Smearing bounds for an electron gas in four bands

Point charges Z fill space on a rigid background of charge density −3/(4πr_s³), with Coulomb forces, in Hartree units. We bound the ground-state energy per particle, ε, at r_s = 0.1, 1.5, 5 and 30.

Species | Fixed share | Z | Principal masses | Statistics
A | 0.4 | 1 | 1, 1, 5 | Fermi, eight flavours
B | 0.1 | 1 | 2 | Fermi, two flavours
C | 0.1 | 1 | 4 | Fermi, eight flavours
D | 0.4 | 1 | 8, 8, 16 | Fermi, two flavours

Bounds are rounded outwards (lower ones down, upper ones up) unless marked ≈, and each species' trial energy is rounded up. Gaps come from the printed numbers.

Following Lieb and Narnhofer, smear each charge over a radius R, with a share Q(y) of it within yR. By Newton's theorem that lowers the repulsion, and with the self-energies Z²α/R added the electrostatic energy is positive. Here α = (1 + ∫₀¹Q²/y² dy)/2. The background costs ZβR²/(2r_s³) more, with β = ∫₀¹y² dQ. The best R = r_s∛(Zα/β) bounds the potential energy by −cZ^(5/3)/r_s, where c = (3/2)∛(α²β).

(a) The density ∝ y²(1 + 2y²)(1 − y⁴) has Q = (693/668)y⁵ + (495/334)y⁷ − (385/668)y⁹ − (315/334)y¹¹, so Q²/y² = (480249/446224)y⁸ + (343035/111556)y¹⁰ + (223245/223112)y¹² − (204435/55778)y¹⁴ − (1099175/446224)y¹⁶ + (121275/111556)y¹⁸ + (99225/111556)y²⁰. Then 2α = 1 + 53361/446224 + 31185/111556 + 223245/2900456 − 13629/55778 − 1099175/7585808 + 121275/2119564 + 4725/111556 = 138937722/117105911, and β = 495/668 + 385/334 − 315/668 − 3465/4342 = 1355/2171. So ∛(α/β) = 0.9832 and c ≤ 0.9051.

(b) The density ∝ (1 + 5y³)/y² has Q = (4/9)y + (5/9)y⁴, so Q²/y² = 16/81 + (40/81)y³ + (25/81)y⁶. Then 2α = 1 + 16/81 + 10/81 + 25/567 = 86/63, and β = 4/27 + 10/27 = 14/27. So ∛(α/β) = 1.096 and c ≤ 0.9342.

(c) The density ∝ (1 + 2y²)/y has Q = (1/2)y² + (1/2)y⁴, so Q²/y² = (1/4)y² + (1/2)y⁴ + (1/4)y⁶. Then 2α = 1 + 1/12 + 1/10 + 1/28 = 128/105, and β = 1/4 + 1/3 = 7/12. So ∛(α/β) = 1.015 and c ≤ 0.9010.

The uniform ball has α = β = 3/5 and c = 9/10, the best of these. Ideal Fermi seas, with the masses' geometric mean, bound the kinetic energy by (0.4 × 0.13922 + 0.1 × 0.11903 + 0.1 × 0.023618 + 0.4 × 0.059514)/r_s² ≈ 0.093758/r_s². From above, fermions take the best of a Fermi sea, a polarized one and a polarized determinant of Gaussians on a bcc lattice. The species are either mixed but independent, or apart in neutral domains, and the table has each one's energy per particle.

r_s | 0.1 | 1.5 | 5 | 30
ε ≥, (a) | 0.324 | −0.5618 | −0.1773 | −0.03007
ε ≥, (b) | 0.033 | −0.5812 | −0.1831 | −0.03104
ε ≥, (c) | 0.365 | −0.5590 | −0.1765 | −0.02993
ε ≥, uniform balls | 0.375 | −0.5584 | −0.1763 | −0.02990
A mixed | 11.909 (sea) | −0.0723 (sea) | −0.0598 (crystal) | −0.01704 (crystal)
B mixed | 9.777 (sea) | −0.0946 (polarized) | −0.0532 (crystal) | −0.01182 (crystal)
C mixed | 1.023 (sea) | −0.1486 (crystal) | −0.0619 (crystal) | −0.01241 (crystal)
D mixed | 2.611 (sea) | −0.2736 (crystal) | −0.1046 (crystal) | −0.02013 (crystal)
ε ≤, mixed | 6.888 | −0.1626 | −0.0772 | −0.01729
A apart | 22.912 (sea) | −0.0681 (sea) | −0.0682 (polarized) | −0.02204 (crystal)
B apart | 50.666 (sea) | −0.0598 (sea) | −0.0851 (crystal) | −0.02340 (crystal)
C apart | 8.077 (sea) | −0.1899 (polarized) | −0.1122 (crystal) | −0.02529 (crystal)
D apart | 6.429 (sea) | −0.3351 (crystal) | −0.1358 (crystal) | −0.02690 (crystal)
ε ≤, apart | 17.611 | −0.1862 | −0.1013 | −0.02444
best gap/(0.9/r_s) | 72% | 62% | 42% | 18%

With each species in its own neutral domain, the kinetic bound becomes 0.21263/r_s², so ε ≥ 12.263 at r_s = 0.1. That exceeds the upper bound, so there they don't separate in that way.